Randomly cut springs in a harmonic Shastry–Sutherland lattice: the zero-point energy

Atoms of mass 1 on the infinite Shastry–Sutherland lattice (a square lattice with orthogonal diagonals in every second square) have one displacement x each. A site has 4 square bonds and 1 diagonal bond. A bond costs ½K(x_i − x_j)², with K = 2 (square) and 1 (diagonal). Independently, with probability 1/2, each bond is removed.
Bound the quantum ground-state energy per atom, e, with ħ = 1.

Bounds and ranges, including those in percent, are rounded outwards (lower ends down, upper ends up). Gaps and other percentages come from the printed bounds.

Let ξ = 1 or 0 be the factor on a bond's stiffness, so that ξ_k = ⟨ξᵏ⟩ = 1/2 for every k ≥ 1. With D the force-constant matrix in mass-weighted coordinates, e = ½ tr √D per atom. This is 1.44372 to 1.44376 if every ξ = 1, and 0 if every ξ = 0. It is jointly concave in the ξ's and, as a trace norm, jointly convex in their square roots. By Jensen's inequality, the uniform crystal with ξ = 1/2 gives e ≤ 1.021, and that with ξ = 1/4 = ⟨√ξ⟩² gives e ≥ 0.721. The latter is also the energy of two pure domains, up to rounding.

At most μ₀ = 1 mode per atom can have ω > 0. The moments μ_k = tr Dᵏ per atom are sums over closed walks on the springs. Staying on one has the weight K(1/m_i + 1/m_j), and stepping to another at the same atom ±K/m. Using one bond j times brings a factor ξ_j:
μ₁ = 9ξ₁ = 9/2
μ₂ = 34ξ₂ + 64ξ₁² = 33
μ₃ = 132ξ₃ + 720ξ₁ξ₂ + 312ξ₁³ = 285
μ₄ = 520ξ₄ + 3712ξ₁ξ₃ + 2016ξ₂² + 7616ξ₁²ξ₂ + 736ξ₁⁴ = 2690
μ₅ = 2064ξ₅ + 18240ξ₁ξ₄ + 21600ξ₂ξ₃ + 50880ξ₁²ξ₃ + 54560ξ₁ξ₂² + 44640ξ₁³ξ₂ − 1600ξ₁⁵ = 26912

Now 2e sums ω over the modes, and μ_k sums ω²ᵏ. By Hölder's inequality, e ≤ ½√(μ₀μ₁) ≤ 1.0607 and e ≥ ½√(μ₁³/μ₂) ≥ 0.8308. Polynomials that are nonnegative for ω ≥ 0 and have no odd power beyond ω, summed over the modes, do better:
(ω − 1.5)²(ω − 3)²(ω² + 9ω + 24.75) = ω⁶ − 27ω⁴ + 379.6875ω² − 820.125ω + 501.1875 ≥ 0, so 1640.25e ≤ 501.1875μ₀ + 379.6875μ₁ − 27μ₂ + μ₃, or e ≤ 0.9778.
ω(ω − 2)²(ω − 3)²(31ω³ + 310ω² + 1111ω + 1500) = 31ω⁸ − 842ω⁶ + 8623ω⁴ − 50004ω² + 54000ω ≥ 0, so 108000e ≥ 50004μ₁ − 8623μ₂ + 842μ₃ − 31μ₄, or e ≥ 0.8985.

Such polynomials with n double roots need the moments up to μ_2n, and the best roots are Gauss nodes. The moments are exact, from an expansion in the fluctuations of ξ with the listed number of terms.
n | μ_2n/μ_(2n−1) | terms | e ≥ | e ≤ | gap/upper bound | seconds from n − 1 to n
2 | 9.44 | 161 | 0.901 | 0.977 | 7.8% | 0.004
3 | 10.4 | 1435 | 0.922 | 0.960 | 4.0% | 0.008
4 | 11.0 | 12091 | 0.9314 | 0.9536 | 2.3% | 0.04
5 | 11.5 | 99023 | 0.9355 | 0.9506 | 1.6% | 0.4
6 | 11.8 | 795206 | 0.9379 | 0.9488 | 1.1% | 4
In all, 0.9379 ≤ e ≤ 0.9488.

The random mixture lies 29.9% to 31.5% above two pure domains. At other probabilities, with n = 5:
probability | μ₁ | μ₂ | e ≥ | e ≤ | excess over domains
0.1 | 8.1 | 82.44 | 1.3572 | 1.3608 | 4.4% to 4.8%
0.25 | 6.75 | 61.5 | 1.2187 | 1.2238 | 12.5% to 13.1%
0.75 | 2.25 | 12.5 | 0.5363 | 0.5428 | 48.5% to 50.4%
0.9 | 0.9 | 4.04 | 0.22819 | 0.22864 | 58.0% to 58.4%